Foreseeing from small pieces where a 2-RDM bound needs help: 10 electrons in 8 orbitals of 1,2,4-triazole with its N4–H8 bond stretched to 1.70 Å

1,2,4-triazole (C₂H₃N₃, SMILES c1nc[nH]n1, with its heavy atoms numbered from the left), with its N4–H8 bond stretched from 1.01 to 1.70 Å. Bond lengths in Å: N2–C3 1.31; C3–N4 1.35; N4–N5 1.34. We keep 10 electrons in 8 localized RHF/6-31G* orbitals, and freeze the other 26. Filled in the mean field: 1 = σ(N4–N5), 2 = σ(N4–H8), 3 = sp(N5), 4 = π(C3–N4), 5 = π(N2–C3). Empty: 6 = π*(N2–C3–N4), 7 = σ*(N4–H8), 8 = σ*(N4–N5).

H = Σ h_pq E_pq + ½ Σ (pq|rs)(E_pq E_rs − δ_qr E_ps), where E_pq = a_p†a_q + b_p†b_q, and a and b annihilate up and down electrons. Our bounds are for this finite model, defined by these rounded integrals, with h_pq = h_qp, (pq|rs) = (qp|rs) = (rs|pq) and all others zero. Repulsion integrals under 15 were replaced by their mean field. All energies are in millihartree.
h11 = −5109, h22 = −3975, h33 = −3872, h44 = −4079, h55 = −2876, h66 = −2980, h77 = −3186, h88 = −3974, h12 = −302, h13 = −159, h17 = 165, h18 = −129, h23 = −45, h27 = −771, h28 = −117, h37 = 42, h38 = 221, h45 = −78, h46 = −467, h56 = 123, h78 = −51
(11|11) = 804, (11|22) = 433, (11|33) = 495, (11|44) = 515, (11|55) = 262, (11|66) = 349, (11|77) = 376, (11|88) = 732, (22|22) = 612, (22|33) = 266, (22|44) = 460, (22|55) = 202, (22|66) = 302, (22|77) = 535, (22|88) = 427, (33|33) = 760, (33|44) = 303, (33|55) = 215, (33|66) = 247, (33|77) = 243, (33|88) = 549, (44|44) = 552, (44|55) = 283, (44|66) = 394, (44|77) = 382, (44|88) = 494, (55|55) = 493, (55|66) = 418, (55|77) = 188, (55|88) = 256, (66|66) = 467, (66|77) = 264, (66|88) = 344, (77|77) = 568, (77|88) = 368, (88|88) = 736
(12|12) = 22, (13|13) = 25, (14|14) = 39, (17|17) = 20, (18|18) = 185, (24|24) = 42, (27|27) = 165, (28|28) = 23, (38|38) = 45, (45|45) = 17, (46|46) = 82, (48|48) = 23, (56|56) = 96, (78|78) = 17
(11|12) = 50, (11|17) = −45, (11|27) = 127, (11|28) = 44, (11|38) = −55, (11|46) = 100, (11|56) = −21, (22|12) = 15, (22|17) = 17, (22|18) = 102, (22|27) = 102, (22|38) = −31, (22|46) = 107, (22|56) = −34, (33|12) = 23, (33|13) = 25, (33|17) = −24, (33|18) = −134, (33|27) = 44, (33|28) = 22, (33|37) = −42, (33|46) = 25, (33|78) = 18, (44|12) = 26, (44|17) = −23, (44|18) = 105, (44|27) = 138, (44|38) = −35, (44|46) = 99, (44|56) = −46, (44|78) = −18, (55|17) = −18, (55|27) = 36, (55|46) = −52, (55|56) = 65, (66|17) = −19, (66|18) = 44, (66|27) = 75, (66|38) = −15, (66|45) = 25, (66|46) = −24, (66|56) = −20, (77|17) = 25, (77|18) = 80, (77|37) = 20, (77|38) = −24, (77|46) = 80, (77|56) = −26, (88|12) = 39, (88|17) = −41, (88|18) = −19, (88|27) = 131, (88|28) = 35, (88|38) = −37, (88|46) = 94, (88|56) = −19
(12|18) = 15, (12|27) = 25, (12|28) = 20, (12|46) = 15, (13|18) = −20, (13|38) = −25, (14|24) = 21, (14|48) = 22, (14|68) = 18, (17|27) = −19, (18|27) = 53, (18|37) = 17, (18|46) = 51, (18|56) = −17, (18|78) = −20, (24|26) = 24, (24|47) = 20, (27|46) = 49, (28|78) = 15, (45|46) = −15, (45|56) = −32

We want to raise a lower bound on the energy E of the lowest singlet. In a large molecule, trying every condition would be too slow. Can small pieces of it, as in the method of increments, tell us which to add? The variational 2-RDM (two-electron reduced density matrix) lower bound, or bootstrap, is a semidefinite program. Its unknowns are the one- and two-body moments (expectation values), and it minimizes ⟨H⟩ under conditions that the true state meets. The moments that it finds, the minimizer, need not be those of any state. They can be taken real, and averaged over spin rotations and the changes of orbitals' signs that leave H unchanged. We start with the sum rules ⟨N⟩ = 10, ⟨E_pq N⟩ = 10⟨E_pq⟩ and ⟨S²⟩ = 0, and with ⟨O†O⟩ ≥ 0 for every O that removes two electrons (the P condition), adds two (Q) or moves one (G). At each step we try several further conditions, and keep the cheapest that gains at least nine tenths as much as the best.

For orbital 1, say, α1 = a1†a1, β1 = b1†b1, α1′ = 1 − α1, n1 = E11, m1 = 2 − n1, S1 is its spin, and z1, s1 and d1 project on zero, single and double occupation. A configuration lists the number of electrons in each orbital. The upper bound comes from a trial state, here the lowest singlet eigenvector, at −23233.397. Its main configurations, with their weights rounded down, are 22222000 93.4%, 20222020 3.0%, 22220200 0.95%, 02222002 0.55%, 22202200 0.38%, 21212110 0.37%. Numbers are computed in floating point unless they are called proved. Proved bounds are rounded outwards. Unproved energies and gains can be off by 1 in their last digit, as we round them so that they add up. Working uses the printed numbers, an expectation value given without working uses the unrounded moments, and a 0 may be a small number rounded.

We group each empty orbital with the filled one with which it has the largest exchange integral (pq|pq), which gives {1,8}, {2,7}, {3}, {4} and {5,6}. A piece is a few of these groups, with the other orbitals frozen at their mean-field occupations. P, Q and G are exact for two electrons or two holes, so the error starts with pairs of groups. We compare them with the lowest singlet of each such piece that has two to four empty orbitals.
piece | filled orbitals | largest integral that excites both | gap
{1,2,7,8} | σ(N4–N5) and σ(N4–H8) | (18|27) = 53 | 0.710
{1,5,6,8} | σ(N4–N5) and π(N2–C3) | (18|56) = −17 | 0.048
{2,5,6,7} | σ(N4–H8) and π(N2–C3) | none | 0.935
If these errors simply added, the whole bound's would be 1.693.

Step 1. P, Q and G give −23239.791, which leaves a gap of 6.394. We show a few of the moments, rounded, in units of 10⁻⁴. We mostly pick ones that differ a lot from the trial state's, or that a test below depends on.
moment | meaning | trial state | minimizer
m2m5 | holes in σ(N4–H8) times holes in π(N2–C3) | 20 | 384
m4n6 | holes in π(C3–N4) times electrons in π*(N2–C3–N4) | 230 | 452
m5n6 | holes in π(N2–C3) times electrons in π*(N2–C3–N4) | 422 | 544
m5n7 | holes in π(N2–C3) times electrons in σ*(N4–H8) | 21 | 520
n6n7 | electrons in π*(N2–C3–N4) times electrons in σ*(N4–H8) | 71 | 623
E64² | a pair from π(C3–N4) to π*(N2–C3–N4) | −1257 | −1497
E62E74 | electrons from σ(N4–H8) to π*(N2–C3–N4) and from π(C3–N4) to σ*(N4–H8) | 627 | 1264
Against the trial state, the minimizer changes the terms of H that move no electrons by +10.09. Among the others, it saves most on moving two electrons from σ(N4–H8) and π(C3–N4) to π*(N2–C3–N4) and σ*(N4–H8) (−3.15), then a pair from π(C3–N4) to π*(N2–C3–N4) (−1.96), then a pair from π(N2–C3) to π*(N2–C3–N4) (−1.90).
With K = n6 + n7 + n8 electrons excited, ⟨K(K − 1)⟩/⟨K⟩ would be 1 for double excitations alone. It is 1.06 in the trial state and 2.10 in the minimizer, whose excitations come in larger bunches.

To find the numbered tests, we scan thousands of simple inequalities at the minimizer, and pick a few that it breaks, favouring short ones with a large estimated gain.

(1) X = α4′ + α5′ − α6 takes integer values, so X(X − 1) ≥ 0.
⟨½X(X − 1)⟩ = ⟨α6 + α4′α5′ − α4′α6 − α5′α6⟩ = 210 + 46 − 126 − 139 = −9, which is impossible. The trial state gives 0.1.

(2) X = m4 + m5 − n6, or 4 less the electrons in π(C3–N4), π(N2–C3) and π*(N2–C3–N4), takes integer values, so X² ≥ X.
⟨X⟩ = ⟨m4 + m5 − n6⟩ = 260 + 281 − 419 = 122
⟨X²⟩ = ⟨m4 + m5 + n6 + 2 z4 + 2 z5 + 2 d6 + 2 m4m5 − 2 m4n6 − 2 m5n6⟩ = 260 + 281 + 419 + 2(84) + 2(126) + 2(181) + 2(168) − 2(452) − 2(544) = 86
⟨½X(X − 1)⟩ = ½(86) − ½(122) = −18, which is impossible. The trial state gives 2.1.

Erdahl's T1 condition is ⟨O†O + OO†⟩ ≥ 0 for any sum O of products of three annihilators. The three-body terms cancel. T2 is like T1, but for products of a creator followed by two annihilators. Braces limit O to some orbitals. Doublet or quartet limits O to that spin. We can ask that a few orbitals have a positive reduced density matrix, with only the electron numbers and spins that the other orbitals can complete. Its higher moments are new unknowns, shared with any other condition on those orbitals.
A condition's cost is its number of Lagrange multipliers: one for an equation or inequality, and r(r + 1)/2 for each spin block with r rows, which makes 6304 for P, Q and G. Its gain is the rise in the bound when we add it and solve again. Its gain in its piece is defined in the same way, for the piece made of its own orbitals, with the conditions kept so far that lie there.
condition | cost | gain in its piece | gain
T1 on {1,2,7,8} | 220 | 0.650 | 0.295
T1 on {2,5,6,7} | 220 | 0.588 | 0.176
quartet T2 on {1,2,7,8} | 300 | 0.650 | 0.678
quartet T2 on {1,5,6,8} | 300 | 0.016 | 0.076
quartet T2 on {2,5,6,7} | 300 | 0.588 | 0.210
density matrix of {1,5,6,8} | 902 | 0.048 | 0.172
We keep quartet T2 on {1,2,7,8}, and the gap falls to 5.716.

Step 2.
moment | meaning | trial state | minimizer
m4m5 | holes in π(C3–N4) times holes in π(N2–C3) | 1 | 156
m5n7 | holes in π(N2–C3) times electrons in σ*(N4–H8) | 21 | 498
n6n7 | electrons in π*(N2–C3–N4) times electrons in σ*(N4–H8) | 71 | 638
S3·S7 | spin correlation of sp(N5) and σ*(N4–H8) | −5 | −28
E62E74 | electrons from σ(N4–H8) to π*(N2–C3–N4) and from π(C3–N4) to σ*(N4–H8) | 627 | 1156
⟨K(K − 1)⟩/⟨K⟩ is 2.02, against 1.06 in the trial state.

The negative eigenvalues of the whole T1 matrix, over spin orbitals, add up to −1546 in those units, with most weight on products of the orbitals 577 (13%), 246 (8%), 456 (6%) and 466 (6%). Those of T2 add up to −10877, led by 7†26 (5%), 2†57 (5%), 7†46 (3%) and 5†46 (3%).

(3) The spin of σ*(N4–H8) can couple to sp(N5) only while that holds one electron, and S3·S7 is −¾ in a singlet and ¼ in a triplet. So S3·S7 ≥ −¾ s3.
⟨¾ s3 + S3·S7⟩ = ¾(25) + (−28) = −9.25, which is impossible. The trial state gives 2.1.

(4) An orbital that is empty or doubly occupied acts as a spin ½ (Anderson's pseudospin), which adding a pair flips. W = ¼[(n4 − 1)(n5 − 1) + (E45² + E54²)] is a product of the pseudospins of π(C3–N4) and π(N2–C3). It is ¼ or −¾ if neither is singly occupied, and otherwise 0. So W ≤ ¼(1 − s4).
⟨¼(1 − s4) − W⟩ = ⟨¼ m5 + ½ z4 − ¼ m4m5 − ½ E54²⟩ = ¼(273) + ½(80) − ¼(156) − ½(155) = −8.25, which is impossible. The trial state gives 12.9.

T2′ extends T2 by letting each of its two squares add its own single annihilators, on any of the same orbitals, to O.
condition | cost | gain in its piece | gain
T1 on {1,2,7,8} | 220 | 0.000 | 0.046
T1 on {1,5,6,8} | 220 | 0.016 | 0.000
T1 on {2,5,6,7} | 220 | 0.588 | 0.138
T1 on {1,4,5,6,8} | 875 | 0.488 | 1.140
density matrix of {2,5,6,7} | 902 | 0.935 | 0.984
quartet T2 on {1,4,5,6,8} | 1275 | 0.561 | 0.479
T2′ on {1,2,7,8} | 2928 | 0.059 | 0.073
T2′ on {1,5,6,8} | 2928 | 0.046 | 0.035
We keep T1 on {1,4,5,6,8}, and the gap falls to 4.576.

Step 3.
moment | meaning | trial state | minimizer
m2m5 | holes in σ(N4–H8) times holes in π(N2–C3) | 20 | 397
m5n7 | holes in π(N2–C3) times electrons in σ*(N4–H8) | 21 | 493
n6n7 | electrons in π*(N2–C3–N4) times electrons in σ*(N4–H8) | 71 | 644
E64² | a pair from π(C3–N4) to π*(N2–C3–N4) | −1257 | −1445
E62E74 | electrons from σ(N4–H8) to π*(N2–C3–N4) and from π(C3–N4) to σ*(N4–H8) | 627 | 1002
⟨K(K − 1)⟩/⟨K⟩ is 2.04, against 1.06 in the trial state.

(5) This tests the amplitude for moving a pair from σ(N4–H8) to σ*(N4–H8) with the T2 operators u = b2†a5a7, v = b5†a2a7 and w = b7†a2a5, writing (u,v) for ⟨u†v + vu†⟩.
(u,u) = ⟨β2′α5α7 + β2α5′α7′⟩ = ⟨α5′ − β2′α5′ + β2′α7 − α5′α7⟩ = 130 − 99 + 346 − 128 = 249
(v,v) = ⟨α2β5′α7 + α2′β5α7′⟩ = ⟨α2′ − α2′β5′ − α2′α7 + β5′α7⟩ = 380 − 99 − 380 + 119 = 20
(w,w) = ⟨α2α5β7′ + α2′α5′β7⟩ = ⟨1 − α2′ − α5′ − β7 + α2′α5′ + α2′β7 + α5′β7⟩ = 10000 − 380 − 130 − 440 + 100 + 346 + 119 = 9615
(u,v) = ⟨−a5†b5†b2a2⟩ = 12
(u,w) = ⟨a7†b7†b2a2⟩ = −1742
(v,w) = ⟨−a7†b7†b5a5⟩ = 4
For O = 5u − v + w, (O,O) = 25(249) + 20 + 9615 − 10(12) + 10(−1742) − 2(4) = −1688, which is impossible. The trial state gives 2822.

From here on, if no candidate gains much, we also try T2′ on one or two pieces of three groups, which we pick by an estimate on the whole molecule.
condition | cost | gain in its piece | gain
T1 on {1,2,7,8} | 220 | 0.000 | 0.058
T1 on {2,5,6,7} | 220 | 0.588 | 0.141
quartet T2 on {1,5,6,8} | 300 | 0.016 | 0.009
T1 on {2,3,5,6,7} | 875 | 0.582 | 0.145
T1 on {2,4,5,6,7} | 875 | 1.705 | 0.380
density matrix of {2,5,6,7} | 902 | 0.935 | 0.751
We keep the density matrix of {2,5,6,7}, and the gap falls to 3.825.

Step 4.
moment | meaning | trial state | minimizer
m2n6 | holes in σ(N4–H8) times electrons in π*(N2–C3–N4) | 69 | 184
m4n7 | holes in π(C3–N4) times electrons in σ*(N4–H8) | 52 | 230
n6n7 | electrons in π*(N2–C3–N4) times electrons in σ*(N4–H8) | 71 | 231
E64² | a pair from π(C3–N4) to π*(N2–C3–N4) | −1257 | −1408
E62E74 | electrons from σ(N4–H8) to π*(N2–C3–N4) and from π(C3–N4) to σ*(N4–H8) | 627 | 922
Against the trial state, the minimizer changes the terms of H that move no electrons by +8.30. Among the others, it saves most on moving two electrons from σ(N4–H8) and π(C3–N4) to π*(N2–C3–N4) and σ*(N4–H8) (−2.41), then a pair from π(C3–N4) to π*(N2–C3–N4) (−1.23), then an electron from σ(N4–H8) to σ*(N4–H8) (−0.99).
⟨K(K − 1)⟩/⟨K⟩ is 1.54, against 1.06 in the trial state.

The negative eigenvalues of T1 add up to −979, led by 247 (8%), 267 (7%), 478 (6%) and 467 (6%). Those of T2 add up to −6791, led by 6†18 (3%), 2†47 (2%), 5†47 (2%) and 2†46 (2%).

(6) X = α6 + α7 − α2′ − α4′ takes integer values, so X(X − 1) ≥ 0.
⟨½X(X − 1)⟩ = ⟨α2′ + α4′ + α2′α4′ − α2′α6 − α2′α7 − α4′α6 − α4′α7 + α6α7⟩ = 382 + 110 + 38 − 48 − 381 − 101 − 68 + 58 = −10, which is impossible. The trial state gives 2.8.

condition | cost | gain in its piece | gain
T1 on {1,2,7,8} | 220 | 0.000 | 0.053
T1 on {2,4,5,6,7} | 875 | 0.455 | 0.221
quartet T2 on {1,2,4,7,8} | 1275 | 0.037 | 0.248
quartet T2 on {1,4,5,6,8} | 1275 | 0.081 | 0.186
quartet T2 on {2,4,5,6,7} | 1275 | 0.497 | 0.520
T2′ on {1,5,6,8} | 2928 | 0.046 | 0.069
T2′ on {1,2,3,7,8} | 10455 | 0.701 | 0.782
T2′ on {2,4,5,6,7} | 10455 | 0.883 | 0.640
We keep T2′ on {1,2,3,7,8}, and the gap falls to 3.043.

Step 5.
moment | meaning | trial state | minimizer
d6 | π*(N2–C3–N4) doubly occupied | 145 | 164
m4n7 | holes in π(C3–N4) times electrons in σ*(N4–H8) | 52 | 227
n6n7 | electrons in π*(N2–C3–N4) times electrons in σ*(N4–H8) | 71 | 227
E62E24 | electrons from σ(N4–H8) to π*(N2–C3–N4) and from π(C3–N4) to σ(N4–H8) | 35 | −38
E62E74 | electrons from σ(N4–H8) to π*(N2–C3–N4) and from π(C3–N4) to σ*(N4–H8) | 627 | 925
⟨K(K − 1)⟩/⟨K⟩ is 1.45, against 1.06 in the trial state.

(7) This tests the amplitude for moving an electron from π(C3–N4) to π*(N2–C3–N4) with the T2 operators u = b6†a4a6, v = b2†a2a6 and w = b4†a2a7.
(u,u) = ⟨α4α6β6′ + α4′α6′β6⟩ = ⟨α6 − α4′α6 + α4′β6 − α6β6⟩ = 200 − 98 + 65 − 164 = 3
(v,v) = ⟨α2β2′α6 + α2′β2α6′⟩ = ⟨α2′ − α2′β2′ − α2′α6 + β2′α6⟩ = 381 − 328 − 48 + 40 = 45
(w,w) = ⟨α2β4′α7 + α2′β4α7′⟩ = ⟨α2′ − α2′β4′ − α2′α7 + β4′α7⟩ = 381 − 32 − 380 + 47 = 16
(u,v) = ⟨−a2†b6†b2a4⟩ = 20
(u,w) = 0
(v,w) = ⟨−a7†b2†b4a6⟩ = −27
For O = 2u − v − w, (O,O) = 4(3) + 45 + 16 − 4(20) − 4(0) + 2(−27) = −61, which is impossible. The trial state gives 66.

condition | cost | gain in its piece | gain
T1 on {2,5,6,7} | 220 | 0.000 | 0.000
T1 on {1,3,5,6,8} | 875 | 0.019 | 0.000
quartet T2 on {1,2,3,7,8} | 1275 | 0.000 | 0.000
T2′ on {1,2,7,8} | 2928 | 0.059 | 0.000
T2′ on {1,5,6,8} | 2928 | 0.046 | 0.016
quartet T2 on {1,2,5,6,7,8} | 4095 | 0.000 | 0.234
T2′ on {2,4,5,6,7} | 10455 | 0.883 | 0.612
We keep T2′ on {2,4,5,6,7}, and the gap falls to 2.431.

Step 6. The unit is now 10⁻⁵.
moment | meaning | trial state | minimizer
d8 | σ*(N4–N5) doubly occupied | 693 | 784
m4n8 | holes in π(C3–N4) times electrons in σ*(N4–N5) | 321 | 1309
n6n8 | electrons in π*(N2–C3–N4) times electrons in σ*(N4–N5) | 338 | 1508
E41E86 | electrons from σ(N4–N5) to π(C3–N4) and from π*(N2–C3–N4) to σ*(N4–N5) | −952 | −1472
E72E64 | electrons from σ(N4–H8) to σ*(N4–H8) and from π(C3–N4) to π*(N2–C3–N4) | −12133 | −13393
⟨K(K − 1)⟩/⟨K⟩ is 1.35, against 1.06 in the trial state.

The negative eigenvalues of T1 add up to −5110, led by 247 (8%), 478 (8%), 148 (8%) and 168 (7%). Those of T2 add up to −30839, led by 4†36 (3%), 6†18 (3%), 6†27 (2%) and 6†48 (2%).

(8) This tests the amplitude for moving two electrons from σ(N4–N5) and π*(N2–C3–N4) to π(C3–N4) and σ*(N4–N5) with the T2 operators u = b8†a1a8, v = b4†a1a4 and w = b6†a4a8.
(u,u) = ⟨α1α8β8′ + α1′α8′β8⟩ = ⟨α8 − α1′α8 + α1′β8 − α8β8⟩ = 1022 − 879 + 655 − 784 = 14
(v,v) = ⟨α1α4β4′ + α1′α4′β4⟩ = ⟨β4′ + α1′α4′ − α1′β4′ − α4′β4′⟩ = 946 + 179 − 238 − 547 = 340
(w,w) = ⟨α4β6′α8 + α4′β6α8′⟩ = ⟨α8 + α4′β6 − α4′α8 − β6α8⟩ = 1022 + 534 − 312 − 415 = 829
(u,v) = ⟨−a4†b8†b4a8⟩ = 31
(u,w) = ⟨−a4†b8†b6a1⟩ = 170
(v,w) = ⟨a8†b4†b6a1⟩ = 396
For O = 4u + v − w, (O,O) = 16(14) + 340 + 829 + 8(31) − 8(170) − 2(396) = −511, which is impossible. The trial state gives 645.

condition | cost | gain in its piece | gain
T1 on {1,5,6,8} | 220 | 0.016 | 0.000
density matrix of {1,2,7,8} | 902 | 0.059 | 0.139
quartet T2 on {1,4,5,6,8} | 1275 | 0.081 | 0.102
T1 on {1,2,5,6,7,8} | 2695 | 0.001 | 0.022
quartet T2 on {1,2,5,6,7,8} | 4095 | 0.000 | 0.088
T2′ on {1,2,4,7,8} | 10455 | 0.122 | 0.151
T2′ on {1,4,5,6,8} | 10455 | 0.204 | 0.176
T2′ on {2,3,5,6,7} | 10455 | 0.000 | 0.000
We keep T2′ on {1,4,5,6,8}, and the gap falls to 2.255.

At three of the six steps, a condition with the largest gain in its piece also gained most in the whole. But at one of those steps it shared that largest gain with one that did worse in the whole. These six additions cost 33442. Leaving out each addition in turn would lose 0.000, 0.064, 0.045, 0.699, 0.498 and 0.176. So quartet T2 on {1,2,7,8} could now be dropped. For comparison, P, Q and G would leave 2.731 with all of T1 at a cost of 15792, or 0.205 with all of T2′ at a cost of 164856.

For the conditions that we kept, the Lagrange multipliers write H as a constant plus terms with nonnegative expectation values (a sum-of-squares certificate, too long to print). Rounding them and the trial state, checking in exact arithmetic and rounding the result outwards proves −23235.652 ≤ E ≤ −23233.397.
Evaluating the certificate in the trial state shows where the remaining gap is, rounded so as to add up: 0.123 in P, 0.248 in Q, 1.037 in G, 0.036 in T1 on {1,4,5,6,8}, 0.036 in the density matrix of {2,5,6,7}, 0.278 in T2′ on {1,2,3,7,8}, 0.276 in T2′ on {2,4,5,6,7} and 0.221 in T2′ on {1,4,5,6,8}. The other condition has under 0.001.